A ladder of bounds on the lowest ¹A₁, ³A₁ and ³E levels of LiH₃⁴⁺ (regular tetrahedron, R = 1.5 bohr)

Two electrons move in the continuum around fixed nuclei: Li, H(1), H(2) and H(3) form a regular tetrahedron of edge R, where R = 1.5. In atomic units Ĥ = h₁ + h₂ + 1/r₁₂, with h = −∇²/2 − 3/r_Li − 1/r_H(1) − 1/r_H(2) − 1/r_H(3). Energies omit the nuclear repulsion, 3·1/1.5 + 3·3/1.5 = 8. The point group is C3v, with Li at (0, 0, 0.61), H(1) at (0.87, 0, −0.61), H(2) at (−0.43, 0.75, −0.61) and H(3) at (−0.43, −0.75, −0.61). In each of the sectors ¹A₁ (totally symmetric), ³A₁ and ³E (transforming like x), the levels are E₀ ≤ E₁ ≤ …, with each multiplet counted once. Enclose E₀.

Bounds are rounded outwards (lower ones and ρ down, upper ones up). Percentage gaps come from the printed numbers.

The simplest bound unites the centres. With the hydrogen-like g_A = −∇²/2 − 6/r_A, h = (1/2)g_Li + (1/6)g_H(1) + (1/6)g_H(2) + (1/6)g_H(3), so dropping the repulsion and filling each g's shells gives at least −36 for singlets (1s²) and −22.5 for triplets (1s 2s). The states of h below −1.46 are counted by the eigenvalues above 1 of its Birman–Schwinger kernel. Expanding that in 1540 Sturmians, with a bound on the rest, shows that eigenvalue number 14 is at most 0.94, so there are only 13: 5×a₁ + 4×e. Gaussian orbitals |i⟩ approximate those, and 2×a₁ + 2×e more allow for correlation. Bounds on their residuals prove h ≥ Σ eᵢ|i⟩⟨i| − 1.46(1 − P), where P projects on all 19. These are the main ones used below, with their radius about the centre of charge, their mean inverse distance from each kind of centre (which shows where they sit) and their e:

orbital | √⟨r²⟩ | ⟨1/r_Li⟩ | ⟨1/r_H(1)⟩ | e
1a₁ | 0.802 | 2.95 | 0.69 | −6.538
2a₁ | 1.18 | 0.96 | 1.02 | −3.865
1e | 1.39 | 0.82 | 0.82 | −3.128
3a₁ | 1.95 | 0.86 | 0.48 | −2.434
2e | 1.9 | 0.69 | 0.65 | −2.047
4a₁ | 2.0 | 0.67 | 0.64 | −2.040
3e | 2.2 | 0.53 | 0.55 | −1.798
5a₁ | 2.5 | 0.54 | 0.49 | −1.748
4e | 2.9 | 0.45 | 0.43 | −1.550

¹A₁ has 7·8/2 (a₁⊗a₁) + 6·7/2 (e⊗e) = 49 configurations. ³A₁ has 7·6/2 (a₁⊗a₁) + 6·5/2 (e⊗e) = 36 configurations. ³E has 7·6 (a₁⊗e) + 6·5/2 (e⊗e) = 57 configurations. Without repulsion a configuration has its bare energy, the sum of its e. A state with an electron outside P is only known to lie above −6.538 − 1.46 = −7.998, a ceiling on every bound from these orbitals. Bazley's projection restores part of the repulsion: by Cauchy–Schwarz, 1/r₁₂ is at least the operator that is (Q r₁₂ Q)⁻¹ on a set Q of configurations and 0 elsewhere, so that replacement lowers every level.

Alone in Q, a configuration is lifted by 1/⟨r₁₂⟩, which is less than its true ⟨1/r₁₂⟩, while the others stay at their bare energies. The lowest few are:

sector | configuration | bare | ⟨r₁₂⟩ | bare + 1/⟨r₁₂⟩ | ⟨1/r₁₂⟩
¹A₁ | (1a₁)² | −6.538 − 6.538 = −13.076 | 0.7453 | −11.73 | 1.84
¹A₁ | 1a₁ 2a₁ | −6.538 − 3.865 = −10.403 | 1.416 | −9.70 | 0.963
¹A₁ | 1a₁ 3a₁ | −6.538 − 2.434 = −8.972 | 1.668 | −8.37 | 0.835
¹A₁ | 1a₁ 4a₁ | −6.538 − 2.040 = −8.578 | 2.127 | −8.11 | 0.665
³A₁ | 1a₁ 2a₁ | −6.538 − 3.865 = −10.403 | 1.547 | −9.76 | 0.739
³A₁ | 1a₁ 3a₁ | −6.538 − 2.434 = −8.972 | 1.726 | −8.39 | 0.688
³A₁ | 1a₁ 4a₁ | −6.538 − 2.040 = −8.578 | 2.159 | −8.11 | 0.578
³A₁ | 1a₁ 5a₁ | −6.538 − 1.748 = −8.286 | 2.480 | −7.88 | 0.485
³E | 1a₁ 1e | −6.538 − 3.128 = −9.666 | 1.563 | −9.03 | 0.745
³E | 1a₁ 2e | −6.538 − 2.047 = −8.585 | 1.875 | −8.05 | 0.641
³E | 1a₁ 3e | −6.538 − 1.798 = −8.336 | 2.194 | −7.88 | 0.526
³E | 1a₁ 4e | −6.538 − 1.550 = −8.088 | 2.828 | −7.73 | 0.432

With Q made of all configurations of the lowest orbitals (20 s in all), each sector's first two levels are bounded as follows:

orbitals | size of Q in ¹A₁ | E₀ ≥ | E₁ ≥ | size of Q in ³A₁ | E₀ ≥ | E₁ ≥ | size of Q in ³E | E₀ ≥ | E₁ ≥
1 | 1 | −11.735 | −10.403 | 0 | −10.403 | −8.972 | 0 | −9.666 | −8.585
2 | 3 | −11.701 | −9.653 | 1 | −9.757 | −8.972 | 0 | −9.666 | −8.585
4 | 4 | −11.696 | −9.648 | 1 | −9.757 | −8.972 | 2 | −9.026 | −8.585
5 | 7 | −11.672 | −9.644 | 3 | −9.750 | −8.578 | 3 | −9.021 | −8.585
8 | 13 | −11.662 | −9.618 | 7 | −9.734 | −8.387 | 9 | −9.013 | −8.336
13 | 25 | −11.654 | −9.608 | 16 | −9.729 | −8.382 | 26 | −8.998 | −8.035
16 | 36 | −11.609 | −9.602 | 25 | −9.719 | −8.353 | 40 | −8.991 | −8.007
19 | 49 | −11.542 | −9.557 | 36 | −9.706 | −8.344 | 57 | −8.972 | −8.002

For a normalized ψ of K symmetrized correlated Gaussians, λ = ⟨Ĥ⟩ is an upper bound and r = (Ĥ − λ)ψ is the residual. If λ < ρ ≤ E₁, then (Ĥ − E₀)(Ĥ − ρ) ≥ 0, which gives Temple's E₀ ≥ λ − ‖r‖²/(ρ − λ). Even with half its kinetic energy, h is certified to stay above −12. So with T the electrons' kinetic energy and any s > 0, Ĥ + c ≥ (T + s)/2 for c = 24 + s/2. Dividing the product by Ĥ + c discounts the residual's short wavelengths, and gives the weighted bound E₀ ≥ λ − μ(ρ + c)/(ρ − λ) for a certified μ ≥ 2⟨r|(T + s)⁻¹|r⟩. Both norms are rounded up far enough to cover the rounding of λ.

¹A₁ has ρ = −9.557, s = 5 and c = 26.5:

K | λ | ‖r‖² | μ | Temple's bound | weighted bound | seconds
2 | −11.183 | 34.9 | 0.416 | −32.7 | −15.518 | 0.2
4 | −11.337 | 22.9 | 0.127 | −24.3 | −12.546 | 0.4
8 | −11.385 | 13.4 | 0.0318 | −18.72 | −11.680 | 0.9
16 | −11.3977 | 5.91 | 0.00542 | −14.61 | −11.4476 | 1.9
32 | −11.39972 | 2.77 | 0.000655 | −12.91 | −11.40575 | 5.9
64 | −11.399960 | 1.17 | 5.19×10⁻⁵ | −12.035 | −11.400438 | 21
128 | −11.3999772 | 0.408 | 5.33×10⁻⁶ | −11.622 | −11.4000263 | 77

In the last row ρ − λ = 1.8429772, so the weighted bound subtracts 5.33×10⁻⁶·16.943/1.8429772 ≤ 0.0000491.

³A₁ has ρ = −8.344, s = 5 and c = 26.5:

K | λ | ‖r‖² | μ | Temple's bound | weighted bound | seconds
2 | −9.488 | 25.5 | 0.359 | −31.8 | −15.186 | 0.2
4 | −9.618 | 17.8 | 0.102 | −23.6 | −11.072 | 0.4
8 | −9.667 | 12.0 | 0.0366 | −18.74 | −10.170 | 1
16 | −9.6845 | 5.61 | 0.00680 | −13.87 | −9.7767 | 2.3
32 | −9.6872 | 2.81 | 0.000974 | −11.78 | −9.7004 | 6.3
64 | −9.68763 | 1.01 | 9.33×10⁻⁵ | −10.440 | −9.68890 | 21
128 | −9.687668 | 0.297 | 8.16×10⁻⁶ | −9.909 | −9.687779 | 71

In the last row ρ − λ = 1.343668, so the weighted bound subtracts 8.16×10⁻⁶·18.156/1.343668 ≤ 0.000111.

³E has ρ = −8.002, s = 5 and c = 26.5:

K | λ | ‖r‖² | μ | Temple's bound | weighted bound | seconds
2 | −8.739 | 22.9 | 0.353 | −39.9 | −17.599 | 0.1
4 | −8.878 | 16.3 | 0.114 | −27.5 | −11.286 | 0.3
8 | −8.936 | 10.2 | 0.0381 | −19.9 | −9.691 | 0.8
16 | −8.951 | 5.33 | 0.00906 | −14.57 | −9.128 | 1.9
32 | −8.9553 | 2.81 | 0.00147 | −11.91 | −8.9839 | 5.7
64 | −8.95589 | 1.10 | 0.000231 | −10.11 | −8.96037 | 18
128 | −8.955977 | 0.680 | 4.05×10⁻⁵ | −9.669 | −8.956763 | 65

In the last row ρ − λ = 0.953977, so the weighted bound subtracts 4.05×10⁻⁵·18.498/0.953977 ≤ 0.000786.

Here are the lower bounds together. In brackets is each one's gap to the best upper bound, relative to the ionization energy (the ion's ground energy, from a separate trial function, less this level's upper bound: −6.537 + 11.399 = 4.862 for ¹A₁, −6.537 + 9.687 = 3.150 for ³A₁, −6.537 + 8.955 = 2.418 for ³E).

method | ¹A₁ | ³A₁ | ³E
united centres | −36 (506%) | −22.5 (407%) | −22.5 (560%)
bare | −13.076 (34%) | −10.403 (23%) | −9.666 (29%)
Bazley, one configuration | −11.735 (6.9%) | −9.757 (2.2%) | −9.027 (2.9%)
Bazley, 19 orbitals | −11.542 (2.9%) | −9.706 (0.58%) | −8.972 (0.66%)
Temple | −11.622 (4.6%) | −9.909 (7.0%) | −9.669 (29%)
weighted | −11.4000263 (0.0010%) | −9.687779 (0.0035%) | −8.956763 (0.033%)
E₀ ∈ | [−11.4000263, −11.3999772] | [−9.687779, −9.687668] | [−8.956763, −8.955977]

³A₁ − ¹A₁ is in [1.7121982, 1.7123583], and the first row whose bound on ³A₁ proves that order is "bare". ³E − ¹A₁ is in [2.4432142, 2.4440493], and the first row whose bound on ³E proves that order is "bare". Adding 8 for the centres puts ¹A₁ above −3.401, at least 3.821 above separated ground-state Li⁺ + H⁺ + H⁺ + H⁺ (at most −(3 − 5/16)² ≤ −7.222, by a screened 1s² trial function). Adding 8 for the centres puts ³A₁ above −1.688, at least 3.312 above separated ground-state Li²⁺ + H + H⁺ + H⁺ (−9/2 − 1/2 = −5). The lowest triplet is ³A₁, as the same methods give ³E ≥ −8.956763 and at least −7.998 in every other sector. The last trial functions have these means, which are not bounds (Σ runs over the electrons, and equivalent centres are averaged):

state | kinetic energy | r₁₂ | 1/r₁₂ | Σ1/r_Li | Σ1/r_H(1)
¹A₁ | 7.029 | 0.898 | 1.509 | 5.217 | 1.429
³A₁ | 6.185 | 1.65 | 0.689 | 3.822 | 1.699
³E | 5.842 | 1.71 | 0.673 | 3.645 | 1.512